A separable force with a repulsive part

(a) An s wave u(r), with u(0) = 0, has the energy ∫u′² − g(∫Au)² + h(∫Bu)², where A = e^(−r), B = e^(−2r), g = 20 and h = 48. Enclose its lowest energy E₀.
(b) As in (a), with g = 60.

Bounds are rounded outwards (lower ones down, upper ones up), and the test's values are rounded towards 1. Gaps and percentages come from the rounded numbers as printed.

(a) Dropping both positive terms, E₀ ≥ −g∫A² = −20(1/2) = −10. To keep the kinetic energy, let [·, ·] be the form of the inverse of κ² − d²/dr², so that [e^(−ar), e^(−br)] = 1/((a + b)(a + κ)(b + κ)). By Cauchy–Schwarz, E₀ ≥ −κ² exactly when g([A, A] − [A, B]²/(1/h + [B, B])) ≤ 1.

Without the repulsion, κ = 7/3 passes, as g[A, A] = 20(9/200) = 9/10 ≤ 1. So E₀ ≥ −49/9.

At κ = 4/3, [A, A] = 9/98, [A, B] = 3/70 and [B, B] = 9/400. The test gives 20(9/98 − (3/70)²/(13/300)) ≤ 0.99, so E₀ ≥ −16/9.

At κ = 5/4, [A, A] = 8/81, [A, B] = 16/351 and [B, B] = 4/169. The test gives 20(8/81 − (16/351)²/(361/8112)) ≥ 1.041, so E₀ < −25/16.

So −1.778 ≤ E₀ ≤ −1.562, a gap of 12% of the binding energy. Numerically (uncertified) E₀ ≈ −1.7300. On the same scale the lower bounds −10.000, −5.445 and −1.778 miss it by 478%, 215% and 2.8%, and the upper by 9.7%.

(b) Dropping both positive terms, E₀ ≥ −g∫A² = −60(1/2) = −30.

Without the repulsion, κ = 5 passes, as g[A, A] = 60(1/72) = 5/6 ≤ 1. So E₀ ≥ −25.

At κ = 4, [A, A] = 1/50, [A, B] = 1/90 and [B, B] = 1/144. The test gives 60(1/50 − (1/90)²/(1/36)) ≤ 0.934, so E₀ ≥ −16.

At κ = 7/2, [A, A] = 2/81, [A, B] = 4/297 and [B, B] = 1/121. The test gives 60(2/81 − (4/297)²/(169/5808)) ≥ 1.1, so E₀ < −49/4.

So −16.0 ≤ E₀ ≤ −12.2, a gap of 26% of the binding energy. Numerically (uncertified) E₀ ≈ −14.39. On the same scale the lower bounds −30.0, −25.0 and −16.0 miss it by 108%, 74% and 11%, and the upper by 15%.